Do 4dπ and 4fπ cross in LiH³⁺?

An electron in ℝ³ has H = −½Δ − 3/r_A − 1/r_B in atomic units, with A and B fixed R apart. In ξ = (r_A+r_B)/R and η = (r_B−r_A)/R, the level 4dπ has axial angular momentum m = 1, one node in ξ and one node in η, and 4fπ has m = 1, no node in ξ and 2 nodes in η (the names are those of the united atom). Are their energies E(R) ever equal?

Bounds are rounded outwards (lower ones down, upper ones up). The column "apart by at least" and the percentage come from the printed bounds.

4dπ starts from charge 4's 4d as −1/2 − (1/140)R². 3pπ and 4dπ never cross, so at large R they end at −1/2 (n = 3 on A) and −9/32 (n = 4 on A), 4dπ with parabolic numbers n₁ = 1, n₂ = 1. There it is about −9/32 − 1/R.
4fπ starts from charge 4's 4f as −1/2 − 0.003571R². 2pπ, 3dπ and 4fπ never cross, so at large R they end at −9/8 (n = 2 on A), −1/2 (n = 3 on A) and −9/32 (n = 4 on A), 4fπ with parabolic numbers n₁ = 0, n₂ = 2. There it is about −9/32 − 1/R − 4/R².
These series put 4dπ lower at small R and 4fπ lower at large R.

With E = −2p²/R², 2r_Ar_B(H−E) is the sum of X = −∂(ξ²−1)∂ + 1/(ξ²−1) + p²(ξ²−1) − 4Rξ on ξ > 1 and Y = −∂(1−η²)∂ + 1/(1−η²) + p²(1−η²) − 2Rη on |η| < 1. 4dπ pairs X's second eigenvalue α with Y's second β, and 4fπ the lowest with the third. As α + β grows with p and vanishes at the level, a level is above a trial energy exactly when its α + β > 0 there. On Laguerre and Legendre series, X and Y are diagonal plus a sum of squares. Dropping the squares beyond a cut gives exact floors under α and β, and zeroing the coefficients beyond it gives ceilings.
At R = 1 and p = 0.502, 4dπ has α ≤ −6.200 and β ≤ 6.192, so α + β ≤ −0.008; 4fπ has α ≥ −12.156 and β ≥ 12.167, so α + β ≥ 0.011. So 4dπ < −2(0.502/1)² < 4fπ.
At R = 1.5 and p = 0.755, 4dπ has α ≥ −6.40 and β ≥ 6.43, so α + β ≥ 0.03; 4fπ has α ≤ −12.41 and β ≤ 12.38, so α + β ≤ −0.03. So 4fπ < −2(0.755/1.5)² < 4dπ.
Hence they cross between 1 and 1.5. At 1.5, cuts at N Laguerre and L Legendre terms give:
N | L | 4fπ | 4dπ | apart by at least | time
3 | 4 | [−0.521, −0.507] | [−0.507, −0.502] | overlap | 10 ms
3 | 6 | [−0.5083, −0.5076] | [−0.5054, −0.5022] | 0.0022 | 10 ms
4 | 6 | [−0.50800, −0.50798] | [−0.50493, −0.50486] | 0.00305 | 10 ms

Bisecting [1, 1.5], with cuts that enclose each level to 1/30 of their difference before rounding:
R | 4dπ | 4fπ | lower | N, L (each the larger of the two levels')
1.2 | [−0.505108, −0.505106] | [−0.505139, −0.505137] | 4fπ | 7, 7
1.1 | [−0.50486, −0.50484] | [−0.50433, −0.50431] | 4dπ | 5, 6
1.15 | [−0.50501, −0.50499] | [−0.50473, −0.50472] | 4dπ | 6, 6
1.18 | [−0.505069, −0.505067] | [−0.504971, −0.504969] | 4dπ | 6, 6
1.19 | [−0.505089, −0.505088] | [−0.505054, −0.505053] | 4dπ | 7, 7
1.195 | [−0.5050980, −0.5050979] | [−0.5050958, −0.5050956] | 4dπ | 9, 7
1.198 | [−0.505104, −0.505103] | [−0.505122, −0.505120] | 4fπ | 7, 7
A crossing lies in [1.195, 1.198], a range of 0.25%. The product RE falls as R grows, by the virial theorem, so the energy there is between 1.198×(−0.50511)/1.195 ≥ −0.5064 and 1.195×(−0.50509)/1.198 ≤ −0.5038, using long cuts for 4dπ's floor at 1.198 and its ceiling at 1.195.

There, uncertified, 4dπ has kinetic energy 0.5073, ⟨ξ⟩ = 4.37 and ⟨η⟩ = −0.05 in its eigenfunctions of X and Y, and 4fπ has 0.5152, 5.80 and −0.04, so the slopes differ by 0.0079/1.20 ≈ 0.0066. Both have m = 1, yet the non-crossing rule fails, because α is a further conserved quantity: about −6.27 for 4dπ and −12.2 for 4fπ.

Since RE falls, on a stretch [x, y] the difference 4dπ − 4fπ is at least (y × 4dπ's floor at y − x × 4fπ's ceiling at x)/y:
on [2.82, 3], (2.82×0.524 − 3×0.484)/3 ≥ 0.00856;
on [2.67, 2.82], (2.67×0.522 − 2.82×0.488)/2.82 ≥ 0.00623;
on [2.55, 2.67], (2.55×0.521 − 2.67×0.491)/2.67 ≥ 0.00658;
on [2.45, 2.55], (2.45×0.519 − 2.55×0.493)/2.55 ≥ 0.00564;
on [2.36, 2.45], (2.36×0.518 − 2.45×0.495)/2.45 ≥ 0.00397;
on [2.283, 2.36], (2.283×0.517 − 2.36×0.497)/2.36 ≥ 0.00313;
on [2.216, 2.283], (2.216×0.516 − 2.283×0.498)/2.283 ≥ 0.00285;
on [1.5, 1.5008], (1.5×0.5079 − 1.5008×0.505)/1.5008 ≥ 0.00262.
With 35 more such stretches, not shown, that excludes a crossing from 1.5 to 3.